The 5gπ level of SiH¹⁴⁺ at R = 1 bohr

An electron in ℝ³ has H = −½Δ − 14/r_A − 1/r_B in atomic units, with A and B fixed 1 apart. In ξ = r_A+r_B and η = r_B−r_A, 5gπ has axial angular momentum m = 1, no node in ξ and 3 nodes in η. We enclose the 5gπ eigenvalue E.

Bounds are rounded outwards (lower ones down, upper ones up). Gaps and percentages come from the printed numbers, unless stated otherwise.

At R = 0 the level is the 5g state of charge 15, at −9/2. 2pπ, 3dπ, 4fπ and 5gπ never cross, so at large R they end at −49/2 (n = 2 on A), −98/9 (n = 3 on A), −49/8 (n = 4 on A) and −98/25 (n = 5 on A), 5gπ with parabolic numbers n₁ = 0, n₂ = 3. The united-atom series −9/2 − (17/275)R² estimates −4.56182, without proof.

With E = −2p², 2r_Ar_B(H−E) splits into
X = −∂(ξ²−1)∂ + 1/(ξ²−1) + p²(ξ²−1) − 15ξ on ξ > 1 and Y = −∂(1−η²)∂ + 1/(1−η²) + p²(1−η²) − 13η on |η| < 1.
Let α be X's lowest eigenvalue, and β Y's fourth. Both grow with p, and they cancel at the p of 5gπ. So any p and λ with α ≥ λ ≥ −β prove E ≥ −2p², and the reverse inequalities prove the reverse.

For a lower bound take p = 1.52 and λ = −22, and put ν = 15/2p = 375/76 and x = 3.04(ξ−1). Expand in Laguerre functions, f = √x e^(−x/2) Σ cₖLₖ⁽¹⁾(x), whose squared norms go as the binomials C(k+1,1). X is the diagonal 6.08(k+1) − ν(ν−1) − 15, plus D†D with D = x d/dx + x/2 − 299/76, minus 1.52/(x+6.08). D†D is a sum of squares that link neighbouring k. The last term is −1/4 plus more squares, since f²x/(x+6.08) is the minimum of (f−d)² + xd²/6.08 over a second series d with coefficients dₖ. Dropping the squares that reach k ≥ 3 can only lower X + 22. It leaves a diagonal tail ≥ 11.6 and this form, exact in the proof and rounded here:
−6.582c₀² − 1.004c₁² + 16.73c₂² + (3.434c₀ + 2c₁)² + 2(2.434c₁ + 3c₂)² + 0.25(c₀ − d₀)² + 0.5(c₁ − d₁)² + 0.75(c₂ − d₂)² + 0.08224(d₀ − d₁)² + 0.2467(d₁ − d₂)².
Gaussian elimination, here and below on the exact form, gives the pivots 0.332 (d₀), 5.27 (c₀), 0.808 (d₁), 6.18 (c₁), 0.919 (d₂), 0.764 (c₂). Each negative one counts an eigenvalue under λ, and with no negative pivot, α ≥ −22.

On series Σ (2l+1)uₗPₗ⁽¹⁾(η) of associated Legendre functions, Y − 22 has the form Σ C(l+1,2)[(2l+1)(l²+l−35)uₗ² + 13(l+2)(uₗ−uₗ₊₁)² + 2.3104(l+2)(l+3)(uₗ−uₗ₊₂)²/(2l+3)]. Dropping the squares that reach l ≥ 8 leaves a tail ≥ 37 and this symmetric 7×7 band matrix:
l | diagonal | to l+1 | to l+2 | pivot
1 | −54.46 | −39 | −5.545 | −54.5
2 | −220.2 | −156 | −19.80 | −192
3 | −368.2 | −390 | −46.21 | −247
4 | −71.98 | −780 | −88.22 | 496
5 | 1515 | −1365 | −149.3 | 508
6 | 5548 | −2184 | – | 1156
7 | 11153 | – | – | 5164
With 3 negative pivots, β ≥ 22 and E ≥ −2(1.52)² ≥ −4.63.

For an upper bound keep every square, but set the coefficients with k ≥ 3 or l ≥ 8 to zero, which can only raise α and β. At p = 1.5, λ = −22.2 and ν = 5, X + 22.2 gives
−7.05c₀² − 2.1c₁² + 14.85c₂² + (3.5c₀ + 2c₁)² + 2(2.5c₁ + 3c₂)² + 3(1.5c₂)² + 0.25(c₀ − d₀)² + 0.5(c₁ − d₁)² + 0.75(c₂ − d₂)² + 0.08333(d₀ − d₁)² + 0.25(d₁ − d₂)² + 0.5d₂²,
which is about −0.85 at (d₀, c₀, d₁, c₁, d₂, c₂) = (2, 4, −1, −3, 0, 1), so α < −22.2. Y − 22.2 gives Σ C(l+1,2)[(2l+1)(l²+l−35.2)uₗ² + 13(l+2)(uₗ−uₗ₊₁)² + 2.25(l+2)(l+3)(uₗ−uₗ₊₂)²/(2l+3)]:
l | diagonal | to l+1 | to l+2 | pivot
1 | −55.2 | −39 | −5.4 | −55.2
2 | −223.7 | −156 | −19.29 | −196
3 | −378 | −390 | −45 | −259
4 | −92.81 | −780 | −85.91 | 451
5 | 1477 | −1365 | −145.4 | 353
6 | 5718 | −2184 | – | −688
7 | 14675 | – | – | 26028
With 4 negative pivots, β < 22.2 and E < −4.50.

Keeping N Laguerre and L Legendre terms, and tuning p, gives these bounds on E. The spreads are the distances between the two bounds on α, and on β, at the true p.
N | L | α spread | β spread | lower | upper | gap/(−E) | time
0 | 0 | – | – | −18.1 | none | – | 7 ms
2 | 5 | 3 | 3 | −5.47 | −4.05 | 31% | 8 ms
3 | 7 | 0.2 | 0.05 | −4.598 | −4.535 | 1.4% | 10 ms
4 | 9 | 0.001 | 5×10⁻⁵ | −4.56160 | −4.56133 | 0.0059% | 10 ms
5 | 9 | 5×10⁻⁶ | 5×10⁻⁵ | −4.561475 | −4.561462 | 0.00028% | 7 ms
5 | 11 | 5×10⁻⁶ | 1×10⁻⁸ | −4.56146348 | −4.56146250 | 2.1×10⁻⁵% | 8 ms
6 | 11 | 1×10⁻⁷ | 1×10⁻⁸ | −4.561463041 | −4.561463014 | 5.9×10⁻⁷% | 9 ms
The first row, with no squares, solves 4p + 7.5/p − 56.25/p² = 8.25. With long cuts but one whole group of squares omitted, the bound is −11.7 without 13(1−η) (156% too low), −6.06 without D†D (33% too low), −4.86 without p²(1−η²) (6.5% too low) and −4.587 without the differences of the dₖ (0.56% too low). The estimate −4.56182 was 0.0078% too low.

Uncertified, the eigenfunctions of X and Y for 5gπ have ⟨ξ⟩ = 2.976, ⟨ξ²⟩ = 9.753, ⟨η⟩ = −0.137 and ⟨η²⟩ = 0.475. So ⟨1/r_A⟩ = 2(2.976 − 0.137)/(9.753 − 0.475) = 0.612, ⟨1/r_B⟩ = 2(2.976 + 0.137)/(9.753 − 0.475) = 0.671. Their unrounded values give ⟨−½Δ⟩ = 4.68 and, by the virial theorem, dE/dR = −0.11.

Going through the components of 5g, cuts that reach a gap of 0.01% before rounding give:
level | ξ, η nodes | p | N | L | E
5gσ | 0, 4 | 1.5 | 5 | 9 | [−4.5879, −4.5874]
5gπ | 0, 3 | 1.5 | 4 | 9 | [−4.5616, −4.5613]
5gδ | 0, 2 | 1.5 | 4 | 7 | [−4.5145, −4.5141]
5gφ | 0, 1 | 1.5 | 4 | 6 | [−4.4652, −4.4649]
5gγ | 0, 0 | 1.5 | 3 | 5 | [−4.4206, −4.4204]
This proves 5gσ < 5gπ < 5gδ < 5gφ < 5gγ.